Ground-state bootstrap of a double well coupled to three harmonic modes

On the whole of ℝ⁴, with ħ = 1, H = ½(p_x² + p_y² + p_z² + p_w²) + V and
  V = (x² − 1)² + 0.5(y − x/2)² + 0.5(z − x/2)² + 0.5w² + 0.5x²w².
Bound the ground energy E₀ on both sides.

Bounds, including derived ones, are rounded outwards (lower ones down, upper ones up). Widths and growth factors come from the printed numbers, and keep two significant digits.

Expanded, V = x⁴ + 0.5x²w² − 1.75x² − 0.5xy − 0.5xz + 0.5y² + 0.5z² + 0.5w² + 1. The ground state is invariant under w → −w, (x, y, z) → (−x, −y, −z) and (y, z) → (z, y). The partial derivatives of V are
  V_x = 4x³ + xw² − 3.5x − 0.5y − 0.5z
  V_y = −0.5x + y
  V_z = −0.5x + z
  V_w = x²w + w
Stationarity, ⟨[H, O]⟩ = 0, gives
  O = xp_x: ⟨p_x²⟩ = 4⟨x⁴⟩ + ⟨x²w²⟩ − 3.5⟨x²⟩ − 0.5⟨xy⟩ − 0.5⟨xz⟩
  O = yp_y: ⟨p_y²⟩ = −0.5⟨xy⟩ + ⟨y²⟩
  O = wp_w: ⟨p_w²⟩ = ⟨x²w²⟩ + ⟨w²⟩
  O = xp_y − yp_x: −4⟨x³y⟩ − ⟨xyw²⟩ − 0.5⟨x²⟩ + 4.5⟨xy⟩ + 0.5⟨y²⟩ + 0.5⟨yz⟩ = 0
  O = xp_z − zp_x: −4⟨x³z⟩ − ⟨xzw²⟩ − 0.5⟨x²⟩ + 4.5⟨xz⟩ + 0.5⟨yz⟩ + 0.5⟨z²⟩ = 0
So E₀ = ⟨ε⟩, with ε = 3x⁴ + 1.5x²w² − 3.5x² − xy − xz + y² + z² + w² + 1.

Every state has ⟨O†O⟩ ≥ 0, and the ground state also has ⟨O†[H, O]⟩ ≥ 0, as O cannot lower its energy. For O = ∂_x + W, with a polynomial W, these are ⟨P⟩ ≥ 0 and ⟨N⟩ ≥ 0, where
  P = xV_x + W² − W_x, N = ½V_xx − 2WV_x + 0.5|∇W|², and likewise in the other variables.

From below:
  O = ∂_x + 0.7x − 0.3y − 0.3z: P₁ = 4x⁴ + x²w² − 3.01x² − 0.92xy − 0.92xz + 0.09y² + 0.18yz + 0.09z² − 0.7
  O = ∂_y − 0.3x + 0.9y − 0.1z: P₂ = 0.09x² − 1.04xy + 0.06xz + 1.81y² − 0.18yz + 0.01z² − 0.9
  O = ∂_z − 0.3x − 0.1y + 0.9z: P₃ = 0.09x² + 0.06xy − 1.04xz + 0.01y² − 0.18yz + 1.81z² − 0.9
  O = ∂_w + w: P₄ = x²w² + 2w² − 1
  ε − 0.5P₁ − 0.5P₂ − 0.5P₃ − 0.5P₄ = x⁴ + 0.5x²w² − 2.085x² − 0.05xy − 0.05xz + 0.045y² + 0.09yz + 0.045z² + 2.75
This equals 1.6 + 0.5x²w² + Σ vᵀGv, where the positive pivots of G's Gaussian elimination show that it is a sum of squares:
  v = (x², 1), G = [1, −1.0525; −1.0525, 1.15], pivots ≈ 1.0, 0.042
  v = (y + z, x), G = [0.045, −0.025; −0.025, 0.02], pivots ≈ 0.045, 0.0061
Hence E₀ ≥ 1.6.

Give weight 1 to x and w and weight 2 to y, z and each momentum. Both conditions, for all O up to a total weight, and stationarity, for products of two such O, form a semidefinite program in the moments. Its least and greatest ⟨H⟩ bound E₀, and its duals are checked exactly. The width between the bounds is relative to the zero-point energy, E₀ − min V ≈ 2.55.

constraints | free moments | lower | upper | width | seconds
⟨V⟩ with position moments only | 8 | 0 | none | — | 0.05
weight 2, without ⟨O†[H, O]⟩ ≥ 0 | 8 | 1.70 | none | — | 0.07
weight 2 (12 operators) | 8 | 1.70 | 2.86 | 0.45 | 0.1
weight 3 (28 operators) | 26 | 2.519 | 2.74 | 0.087 | 0.2
weight 4 (72 operators) | 54 | 2.54873 | 2.5501 | 5.4×10⁻⁴ | 1
weight 5 (144 operators) | 141 | 2.5489384 | 2.5489489 | 4.1×10⁻⁶ | 10
weight 6 (300 operators) | 247 | 2.54894280 | 2.54894282 | 7.8×10⁻⁹ | 150

Trial states give E₀ ≤ 2.617 (Hartree product) and E₀ ≤ 2.54894321 (20 oscillator states a variable). The bootstrap's upper bound passes the first at weight 4.

With constraints left out at weight 4, each bound's distance from the opposite end of the best interval, [2.54894280, 2.54894282], grows by the factor in brackets:

restriction | lower | upper
momenta appear in no product | 2.509 (×190) | 2.79 (×210)
no product of two momenta | 2.5477 (×5.8) | 2.592 (×37)
⟨O†O⟩ only without momenta | 2.23 (×1500) | 2.646 (×84)
⟨O†[H, O]⟩ ≥ 0 only to weight 3, stationarity kept | 2.519 (×140) | 2.74 (×170)
no O of weight 4 acts on w | 2.5476 (×6.3) | 2.564 (×13)

The same constraints bound other means. The further columns are uncertified.

mean of | certified at weight 4 | a loose optimum at weight 2, without ⟨O†[H, O]⟩ ≥ 0 | Hartree product state
x² | [0.5158, 0.5186] | 1.046 | 0.47
y² | [0.55357, 0.55425] | 0.66 | 0.50
w² | [0.41332, 0.41380] | 0.50 | 0.41
xy | [0.1379, 0.1394] | 0.37 | 0 within 10⁻⁴
z²w² | [0.22717, 0.22729] | not fixed | 0.21
x⁴ | [0.6058, 0.6093] | 1.094 | 0.52
p_x² | [0.6745, 0.6785] | 0.35 | 0.63

The loose optimum has ⟨x⁴⟩/⟨x²⟩² = 1.00, as if |x| took a single value, while the true ratio is in [2.252, 2.291]. O = x + 0.68y + 0.68z − 0.12x³ − 0.04xw² has zero mean, ⟨O[H, O]⟩ ≤ 0.8033 and ⟨O²⟩ ≥ 1.2527, so E₁ − E₀ ≤ 0.642 (diagonalization gives 0.634). The harmonic approximation min V + ½Σω, with min V ≈ 0 and ω ≈ 0.97, 1, 1.41, 2.93, gives 3.155, which is provably too high.